Order of two Bloch levels at X in a rectangular lattice with plane group p2mm

A particle in the infinite continuum has H = −∇² + V, with

V = −0.6 C₁ + C₂
C₁ = cos y
C₂ = cos x cos y

The coordinates are the phases bᵢ·r of the cell's reciprocal basis, so ∇² = ∂x² + 0.75∂y², with energies in units of ħ²b₁²/2m. Reciprocal vectors G = (h, j) have integer entries, and |G|² = h² + 0.75j².

At Bloch vector k = (1/2, 0), sector A is even under (x, y) → (−x, y) and (x, −y). Sector B is even under (x, −y), and odd under (−x, y). Bound their lowest levels, E_A and E_B, and Δ = E_B − E_A.

Bounds are rounded outwards (lower ones down, upper ones up). Percentages, and bounds on Δ for this V, come from the printed numbers.

Term by term, V ≥ v = −(0.6×1 + 1×1) = −1.6.

Sector A has symmetrized waves of kinetic energy 0.25, 1, 2.25, …, of which eight are needed.

function | kinetic energy t | mean square
f₁ = cos(x/2) | 0.25 | 1/2
f₂ = cos(x/2) cos y | 1 | 1/4
f₃ = cos(3x/2) | 2.25 | 1/2
f₄ = cos(3x/2) cos y | 3 | 1/4
f₅ = cos(x/2) cos 2y | 3.25 | 1/4
f₆ = cos(3x/2) cos 2y | 5.25 | 1/4
f₇ = cos(5x/2) | 6.25 | 1/2
f₈ = cos(5x/2) cos 2y | 9.25 | 1/4

C₁f₁ = f₂
C₂f₁ = (1/2) f₂ + (1/2) f₄
Vf₁ = −0.1 f₂ + 0.5 f₄
C₁f₄ = (1/2) f₃ + (1/2) f₆
C₂f₄ = (1/4) f₁ + (1/4) f₅ + (1/4) f₇ + (1/4) f₈
Vf₄ = 0.25 f₁ − 0.3 f₃ + 0.25 f₅ − 0.3 f₆ + 0.25 f₇ + 0.25 f₈

So f₁ has energy θ = 0.25, and squared couplings (after normalization) w₂ = 0.1²/2 = 0.005 and w₄ = 0.5²/2 = 0.125. Orthogonal to f₁ and f₄, H ≥ t + v ≥ 1 − 1.6 = −0.6. So E = −0.607 is a lower bound if the Schur complement of H − E on f₁ and f₄ is nonnegative. Each other function lowers that by at most the product of its couplings over t + v − E, which leaves 1/2 × [[a, b], [b, c]], with
a = 0.857 − 0.005/0.007 ≥ 0.1427
c = 1.8035 − 0.09/1.257 − 0.03125/2.257 − 0.045/4.257 − 0.0625/5.257 − 0.03125/8.257 ≥ 1.6918
b = 0.25
As a > 0 and ac ≥ b², E_A ≥ −0.607. From above, f₁ + u f₄ has energy (0.25 + 0.5 u + 1.5 u²)/(1 + 0.5 u²), and u = −0.18 gives E_A ≤ 0.206.

Sector B starts at t = 0.25, 1, 2.25, …, of which six are needed.

function | t | mean square
g₁ = sin(x/2) | 0.25 | 1/2
g₂ = sin(x/2) cos y | 1 | 1/4
g₃ = sin(3x/2) | 2.25 | 1/2
g₄ = sin(3x/2) cos y | 3 | 1/4
g₅ = sin(x/2) cos 2y | 3.25 | 1/4
g₆ = sin(3x/2) cos 2y | 5.25 | 1/4

C₁g₁ = g₂
C₂g₁ = −(1/2) g₂ + (1/2) g₄
Vg₁ = −1.1 g₂ + 0.5 g₄
C₁g₂ = (1/2) g₁ + (1/2) g₅
C₂g₂ = −(1/4) g₁ + (1/4) g₃ − (1/4) g₅ + (1/4) g₆
Vg₂ = −0.55 g₁ + 0.25 g₃ − 0.55 g₅ + 0.25 g₆

Here θ = 0.25, and w₂ = 1.1²/2 = 0.605 and w₄ = 0.5²/2 = 0.125. Keeping g₁ and g₂, with E = −0.38 below 2.25 − 1.6:
a = 0.63 − 0.125/1.78 ≥ 0.559
c = 0.69 − 0.0625/1.03 − 0.15125/2.03 − 0.03125/4.03 ≥ 0.547
b = −0.55
As a > 0 and ac ≥ b², E_B ≥ −0.38. From above, g₁ + u g₂ has energy (0.25 − 1.1 u + 0.5 u²)/(1 + 0.5 u²), and u = 0.89 gives E_B ≤ −0.23.

So far −0.586 ≤ Δ ≤ 0.377, which leaves the order open. Now let P project on a sector's n functions of least kinetic energy, listed above or not. Ritz's upper bound ignores the rest. Schur's lower bound keeps the couplings to them, but lowers V to −1.6 among them. Aronszajn's lowers W = V + 1.6 ≥ 0 to WP(PWP)⁻¹PW, and also bounds the second level, which Temple's inequality needs.

sector | n | Ritz (upper) | Schur | Aronszajn | Temple | (upper − best lower)/splitting | time
A | 1 | 0.25 | −0.61 | −0.61 | no bound | 167% | 2 ms
A | 3 | 0.243 | 0.133 | 0.148 | 0.040 | 18% | 2 ms
A | 7 | 0.19358 | 0.19330 | 0.19331 | 0.19105 | 0.052% | 2 ms
A | 16 | 0.19335107 | 0.19335091 | 0.19335091 | 0.19334776 | 3.1×10⁻⁵% | 2 ms
B | 1 | 0.25 | −1.08 | −0.81 | −1.59 | 206% | 2 ms
B | 3 | −0.252 | −0.367 | −0.347 | −0.414 | 18% | 2 ms
B | 7 | −0.3212 | −0.3224 | −0.3223 | −0.3257 | 0.21% | 2 ms
B | 16 | −0.32216246 | −0.32216281 | −0.32216280 | −0.32216570 | 6.6×10⁻⁵% | 2 ms

Hence −0.51551387 ≤ Δ ≤ −0.51551337, and B is lower. Among all the levels at this k (uncertified), E_A is band 2 and E_B is band 1.

First-order perturbation theory gives Δ = 0, missing the splitting. Second order gives 0.25 − 0.005/0.75 − 0.125/2.75 ≈ 0.1979 for A, which is provably too high, by about 0.88% of |Δ|. For B it gives 0.25 − 0.605/0.75 − 0.125/2.75 ≈ −0.6021, which is provably too low, by about 54% of |Δ|.

With λV in place of V, the two unrounded second-order sums predict Δ ≈ −0.8 λ².

λ | predicted | certified Δ
−1 | −0.800 | [−0.516, −0.515]
0.25 | −0.0500 | [−0.0476, −0.0475]
0.5 | −0.200 | [−0.170, −0.169]
1 | −0.800 | [−0.516, −0.515]
2 | −3.20 | [−1.28, −1.27]
4 | −12.8 | [−2.32, −2.31]